Lowest level of a nonomino with free and repulsive walls

· A B ·
C D E F
G H I ·

In the union of these 9 unit squares, a particle has the energy ∫|∇ψ|² + ∮αψ², so that ∂ψ/∂n + αψ = 0 on the boundary. Here α = 5 along the right of F; and α = 0 (free, or Neumann) on every other wall. Bound the lowest eigenvalue λ, in the continuum. Which shared edges matter most to the lower bound?

Bounds are rounded outwards (lower ones down, upper ones up). Gaps and losses come from the printed bounds.

A constant ψ gives λ ≤ (5×1)/9 = 5/9. Along a straight run of squares, the energy per unit probability is at least the lowest level of an interval with the same length and end coefficients.

direction | runs | length | α at the ends | level ≥
along x | AB | 2 | 0, 0 | 0
along x | CDEF | 4 | 0, 5 | 0.1399
along x | GHI | 3 | 0, 0 | 0
along y | ADH, BEI | 3 | 0, 0 | 0
along y | CG | 2 | 0, 0 | 0
along y | F | 1 | 0, 0 | 0

No square's two runs are cheaper than A's, so slicing gives only λ ≥ 0.

From above, try a piecewise bilinear ψ with these corner values:

 · 18 17 17  ·
20 19 17 13  2
20 19 17 13  2
20 19 17 17  ·

Summed over A to I, ∫|∇ψ|² = (16 + 64 + 6 + 24 + 96 + 726 + 6 + 24 + 64)/6 = 171 and ∫ψ² = (11350 + 9244 + 13692 + 11676 + 8148 + 2388 + 13692 + 11676 + 9244)/36 = 15185/6. The integral of ψ² is 4 where α = 5. So λ ≤ 1146/15185 ≤ 0.07547.

Hersch's method gives each shared edge its own number p, and adds p∫ψ² over that edge to the energy on one side and −p∫ψ² on the other, which changes nothing in total. Each square then separates into intervals with these Robin coefficients at their ends (α at walls), and λ is at least the lowest square's level. The table gives each interval's two coefficients and its ground state, with rounded constants and coordinates measured within the square, and adds up the exact levels, each rounded down.

square | x ends: ground state | y ends: ground state | level ≥
A | (0, 0.109): cos(0.324x) | (−0.039, 0): cosh(0.199(1−y)) | 0.1051 − 0.0396 = 0.0655
B | (−0.109, 0): cosh(0.336(1−x)) | (0.19, 0): cos(0.423(1−y)) | −0.1131 + 0.1785 = 0.0654
C | (0, 0.074): cos(0.269x) | (−0.007, 0): cosh(0.0838(1−y)) | 0.0722 − 0.0071 = 0.0651
D | (−0.074, 0.118): cos(0.186x + 0.38) | (−0.008, 0.039): cos(0.174y + 0.046) | 0.0347 + 0.0303 = 0.0650
E | (−0.118, 0.807): cos(0.693x + 0.17) | (−0.211, −0.19): cosh(0.644(1−y) − 0.30) | 0.4798 − 0.4149 = 0.0649
F | (−0.807, 5): sin(0.256(1−x) + 0.051) | (0, 0): 1 | 0.0657
G | (0, 0.06): cos(0.243x) | (0, 0.007): cos(0.0836y) | 0.0588 + 0.0069 = 0.0657
H | (−0.06, 0.126): cos(0.239x + 0.25) | (0, 0.008): cos(0.0893y) | 0.0571 + 0.0079 = 0.0650
I | (−0.126, 0): cosh(0.363(1−x)) | (0, 0.211): cos(0.444y) | −0.1315 + 0.1969 = 0.0654

Hence λ ≥ 0.0649, set by E. Subdividing tightens this. Each row below uses the optimal p on its grid for the lower bound, and Rayleigh–Ritz with piecewise biquadratic functions for the upper one. Graded parts grow as 1:3:5:… from both ends.

parts per side | numbers p | functions | lower | upper | gap/upper | time
1 | 11 | 51 | 0.0653 | 0.0702 | 7.0% | 8 ms
2 equal | 58 | 173 | 0.0676 | 0.0697 | 3.0% | 20 ms
4 graded | 260 | 633 | 0.06881 | 0.06940 | 0.85% | 30 ms
8 graded | 1096 | 2417 | 0.06919 | 0.06935 | 0.23% | 0.1 s
16 graded | 4496 | 9441 | 0.069298 | 0.069338 | 0.058% | 0.5 s

The undivided squares give 0.0653 with optimal p. Here one edge at a time is held at p = 0, a plain Neumann cut, and the others are re-optimized.

edge | size of its best p | λ ≥ | loss
E–F | 0.81 | 0 | 0.0653
E–I | 0.21 | 0.0556 | 0.0097
B–E | 0.19 | 0.0573 | 0.0080
H–I | 0.13 | 0.0606 | 0.0047
A–B | 0.11 | 0.0619 | 0.0034
D–E | 0.12 | 0.0629 | 0.0024
C–D | 0.07 | 0.0633 | 0.0020
G–H | 0.06 | 0.0639 | 0.0014
A–D | 0.04 | 0.0648 | 0.0005
C–G or D–H | 0.01 | 0.0653 | <0.0001